Ground-state energy of soft matter in 3 dimensions with the Hertzian repulsion max(0, 1 − r/1.4)^(5/2)

Identical classical particles lie in 3 dimensions at mean density 1, with the pair energy v(r) = max(0, 1 − r/1.4)^(5/2). They may coincide. Bound e₀, the infimum of the energy per particle e over all periodic configurations, with any cell and any number of particles in it.

Bounds are rounded outwards (lower ones down, upper ones up) after allowing for numerical error, which can move even a round value. Unless stated otherwise, gaps come from the printed bounds.

Poisson summation gives, for any smooth and rapidly falling radial h,
e = [ĥ(0) − h(0)]/2 + ½ Σ n (v − h)(r) + ½ Σ m ĥ(k),
where n is the mean number of partners at distance r, m ≥ 0 is the Bragg intensity at |k| > 0 (1 for each reciprocal vector of a lattice), and transforms use exp(−2πik·x). The first term is Cohn and Kumar's bound if h ≤ v and ĥ ≥ 0. Numerically v̂(0) = 0.7961, and v̂ stays above −10⁻⁵ up to k = 4.

The best trial crystal from a wider scan, and four of its rivals, with each pair on a site costing v(0) = 1. Both v and e use the unrounded r, and e covers all shells, with the tail bounded.
crystal | per site | first three r (n) on other sites | v(r) | e, at most
bcc | 1 | 1.091 (8), 1.26 (6), 1.782 (12) | 0.0229, 0.00317, 0 | 0.10096
A15 | 1 | 1 (1.5), 1.118 (6), 1.225 (6) | 0.0436, 0.0182, 0.00554 | 0.10398
fcc | 1 | 1.122 (12), 1.587 (6), 1.944 (24) | 0.0175, 0, 0 | 0.10499
fcc | 2 | 1.414 (24), 2 (12), 2.449 (48) | 0, 0, 0 | 0.501
ideal hcp | 2 | 1.414 (24), 2 (12), 2.309 (4) | 0, 0, 0 | 0.501

A certificate of degree 3. With x = πr² and y = πk², the transform takes x, x², x³ times e⁻ˣ to 1.5 − y, 3.75 − 5y + y², 13.125 − 26.25y + 10.5y² − y³ times e⁻ʸ. So
h = (0.5179 + 0.08418x + 0.09579x² − 0.02322x³) e⁻ˣ has
ĥ = (0.69862 + 0.046395y − 0.14802y² + 0.02322y³) e⁻ʸ.
Interval arithmetic proves h ≤ v and ĥ ≥ 0. It's nearly tight at r = 0.93 (v = 0.06530, h = 0.06527), r = 1.2 (v = 0.007714, h = 0.007694) and k = 1.14 (ĥ = 1.6×10⁻⁵). With ĥ(0) = 0.69862 it gives e₀ ≥ 0.090.

Higher degrees, verified in the same way, with the best of five widths. Gaps are relative to the upper bound. The shells (uncertified) are the first with a weight over 0.001 in the relaxed optimum, the cheapest n, m ≥ 0 that obey Poisson's formula to that degree. No configuration need have them.
degree | x/πr² | r (n) | k (m) | lower bound | gap | seconds (for that width)
3 | 1 | 0.931 (0.97), 1.196 (14.6) | 1.144 (13.8) | 0.0906 | 10% | 0.06
7 | 1 | 1.014 (0.92), 1.16 (12.9), 1.929 (34.3) | 1.14 (13.3), 1.9 (32.2) | 0.09704 | 3.9% | 0.07
15 | 1 | 1.016 (0.69), 1.153 (12.9), 1.881 (25.9) | 1.139 (13.2), 1.86 (24.5) | 0.09769 | 3.2% | 0.1
27 | 1 | 1.016 (0.68), 1.153 (12.9), 1.879 (25.6) | 1.139 (13.2), 1.858 (24.2) | 0.09770 | 3.2% | 0.2
41 | 1.5 | 1.016 (0.68), 1.153 (12.9), 1.879 (25.5) | 1.139 (13.2), 1.858 (24.2) | 0.09770 | 3.2% | 0.4
So 0.09770 ≤ e₀ ≤ 0.10096.

The gap, from unrounded values, shell by shell in the best trial state:
shell | n or m | share of gap
r = 1.091 | 8 | 0.9%
r = 1.26 | 6 | 15.3%
r = 1.782 | 12 | 8.9%
k = 1.122 | 12 | 7.5%
k = 1.587 | 6 | 58.3%
k = 1.944 | 24 | 3.3%
Farther shells supply 5.8%.

The last h also proves e₀ ≥ 0.35732ρ − 0.25962 at every density ρ.